Bounds on the charge dispersion of a superconducting island with Josephson energy −25 cos φ − 3 cos 3φ − 4 cos 6φ

A superconducting island has H = 4(n − g)² + V in units of its charging energy e²/2C, with V = −25 cos φ − 3 cos 3φ − 4 cos 6φ. The phase φ has period 2π, and n = −i d/dφ counts Cooper pairs, with no cut-off. The offset charge is g. Bound the charge dispersion, Δ, which is the ground energy at g = ½ minus that at g = 0.

Bounds, including derived ones, are rounded outwards (lower ones down, upper ones up). The relative width of Δ's interval comes from the printed numbers.

Gauging g away makes ψ periodic at g = 0 and antiperiodic at g = ½. Let E₀ be the lowest periodic level, and E₊ and E₋ the lowest even and odd antiperiodic ones, so that Δ = min(E₊, E₋) − E₀. In z = cos φ, V = −128z⁶ + 192z⁴ − 12z³ − 72z² − 16z + 4. Each of these states has the sign of a known function G, so μₜ = ∫zᵗ Gψ dφ are moments of a positive measure (Handy and Bessis). Write (H − E)Gh = GR, with primes for d/dz. Then ∫GRψ = 0 for h = zᵗ is their recursion, and their Hankel minors are nonnegative.
For E₀, with G = 1 and μ₀ = 1:
  R = (4z² − 4)h″ + 4zh′ + (−128z⁶ + 192z⁴ − 12z³ − 72z² − 16z + 4 − E)h
  −128μₜ₊₆ + 192μₜ₊₄ − 12μₜ₊₃ − 72μₜ₊₂ − 16μₜ₊₁ + [4(t² + 1) − E]μₜ − 4t(t − 1)μₜ₋₂ = 0
  μ₆ = (4 − E − 16μ₁ − 72μ₂ − 12μ₃ + 192μ₄)/128
  μ₇ = (8μ₁ − Eμ₁ − 16μ₂ − 72μ₃ − 12μ₄ + 192μ₅)/128
  μ₈ = (−4 − 3E − 48μ₁ − 176μ₂ − 2Eμ₂ − 68μ₃ + 432μ₄ − 24μ₅)/256
  μ₄μ₆ − μ₅² = (4μ₄ − Eμ₄ − 16μ₁μ₄ − 72μ₂μ₄ − 12μ₃μ₄ + 192μ₄² − 128μ₅²)/128 ≥ 0
For E₊, with G = cos(φ/2) and μ₀ = 1:
  R = (4z² − 4)h″ + (8z − 4)h′ + (−128z⁶ + 192z⁴ − 12z³ − 72z² − 16z + 5 − E)h
  −128μₜ₊₆ + 192μₜ₊₄ − 12μₜ₊₃ − 72μₜ₊₂ − 16μₜ₊₁ + [(4t² + 4t + 5) − E]μₜ − 4tμₜ₋₁ − 4t(t − 1)μₜ₋₂ = 0
  μ₆ = (5 − E − 16μ₁ − 72μ₂ − 12μ₃ + 192μ₄)/128
  μ₇ = (−4 + 13μ₁ − Eμ₁ − 16μ₂ − 72μ₃ − 12μ₄ + 192μ₅)/128
  μ₈ = (−1 − 3E − 64μ₁ − 158μ₂ − 2Eμ₂ − 68μ₃ + 432μ₄ − 24μ₅)/256
  μ₄μ₆ − μ₅² = (5μ₄ − Eμ₄ − 16μ₁μ₄ − 72μ₂μ₄ − 12μ₃μ₄ + 192μ₄² − 128μ₅²)/128 ≥ 0
For E₋, with G = sin(φ/2) and μ₀ = 1:
  R = (4z² − 4)h″ + (8z + 4)h′ + (−128z⁶ + 192z⁴ − 12z³ − 72z² − 16z + 5 − E)h
  −128μₜ₊₆ + 192μₜ₊₄ − 12μₜ₊₃ − 72μₜ₊₂ − 16μₜ₊₁ + [(4t² + 4t + 5) − E]μₜ + 4tμₜ₋₁ − 4t(t − 1)μₜ₋₂ = 0
  μ₆ = (5 − E − 16μ₁ − 72μ₂ − 12μ₃ + 192μ₄)/128
  μ₇ = (4 + 13μ₁ − Eμ₁ − 16μ₂ − 72μ₃ − 12μ₄ + 192μ₅)/128
  μ₈ = (−1 − 3E − 32μ₁ − 158μ₂ − 2Eμ₂ − 68μ₃ + 432μ₄ − 24μ₅)/256
  μ₄μ₆ − μ₅² = (5μ₄ − Eμ₄ − 16μ₁μ₄ − 72μ₂μ₄ − 12μ₃μ₄ + 192μ₄² − 128μ₅²)/128 ≥ 0

An h with R > 0 contradicts this, and so excludes E. For G = 1 and E = −17,
  h = −z⁶ + z⁴ − z³ − 0.9z + 0.1
  h′ = −6z⁵ + 4z³ − 3z² − 0.9
  h″ = −30z⁴ + 12z² − 6z
  R = 128z¹² − 320z¹⁰ + 140z⁹ + 264z⁸ − 72.8z⁷ − 237.8z⁶ − 116.8z⁵ + 251z⁴ + 6.6z³ − 40.8z² − 0.1z + 2.1
R is positive for −1 < z < 1, with minimum 0.076 at z ≈ 0.340. Here h changes sign at z ≈ 0.110. Kept only where h < 0, so that hR < 0, the test function is a trial state of energy below E, so E₀ < −17.
For G = cos(φ/2) and E = −20.3,
  h = z⁶ − 1.3z⁴ + 0.3z³ + z² + 0.38
  h′ = 6z⁵ − 5.2z³ + 0.9z² + 2z
  h″ = 30z⁴ − 15.6z² + 1.8z + 2
  R = −128z¹² + 358.4z¹⁰ − 50.4z⁹ − 449.6z⁸ + 57.2z⁷ + 426.66z⁶ − 36.8z⁵ − 260.73z⁴ + 22.23z³ + 80.74z² − 21.28z + 1.614
R is positive for −1 < z < 1. As h > 0 too, the local energy E + R/h exceeds E, and E₊ > −20.3 (Barta).
The table has the best bounds found as more moments are used, each with an exactly checked h. Diagonalization guides the search for E.

moments up to | E₀ | E₊ | E₋ | Δ | seconds
z⁶ | [−32.1, 27.3] | [−31.1, 28.3] | [−31.1, 28.2] | ≤ 60.3 | 0.09
z⁸ | [−25.6, −12.5] | [−25.0, −12.9] | [−14.2, 3.1] | ≤ 12.7 | 0.08
z¹⁰ | [−23.1, −14.7] | [−22.2, −15.3] | [−8.5, −1.3] | ≤ 7.8 | 0.09
z¹² | [−20.4, −17.7] | [−20.0, −18.2] | [−6.2, −1.9] | ≤ 2.2 | 0.1
z¹⁶ | [−19.28, −19.16] | [−19.257, −19.181] | [−3.763, −3.706] | ≤ 0.099 | 0.2
z²⁰ | [−19.2216, −19.2193] | [−19.2211, −19.2197] | [−3.7308, −3.7285] | ≤ 0.0019 | 0.3
z²⁴ | [−19.220483, −19.220428] | [−19.220394, −19.220363] | [−3.729607, −3.729521] | [0.000034, 0.000120] | 0.5
z²⁸ | [−19.22045557, −19.22045497] | [−19.22037912, −19.22037876] | [−3.72956060, −3.72956036] | [0.00007585, 0.00007681] | 0.7
z³² | [−19.2204552747, −19.2204552697] | [−19.2203789468, −19.2203789441] | [−3.7295604740, −3.7295604687] | [0.0000763229, 0.0000763306] | 1

The last interval for Δ has a width of 1.0×10⁻⁴ times its midpoint. At g = ½ the ground state is even about φ = 0 in this gauge, and the first excitation energy lies in [15.4908184701, 15.4908184781].

The same method gives Δ as the capacitance is scaled, with V and the unit of energy kept. The factors 2 and 3 were not tried, as diagonalization gives too small a Δ there.

factor | Δ
0.5 | [0.00714384, 0.00714401]
1 | [0.0000763229, 0.0000763306]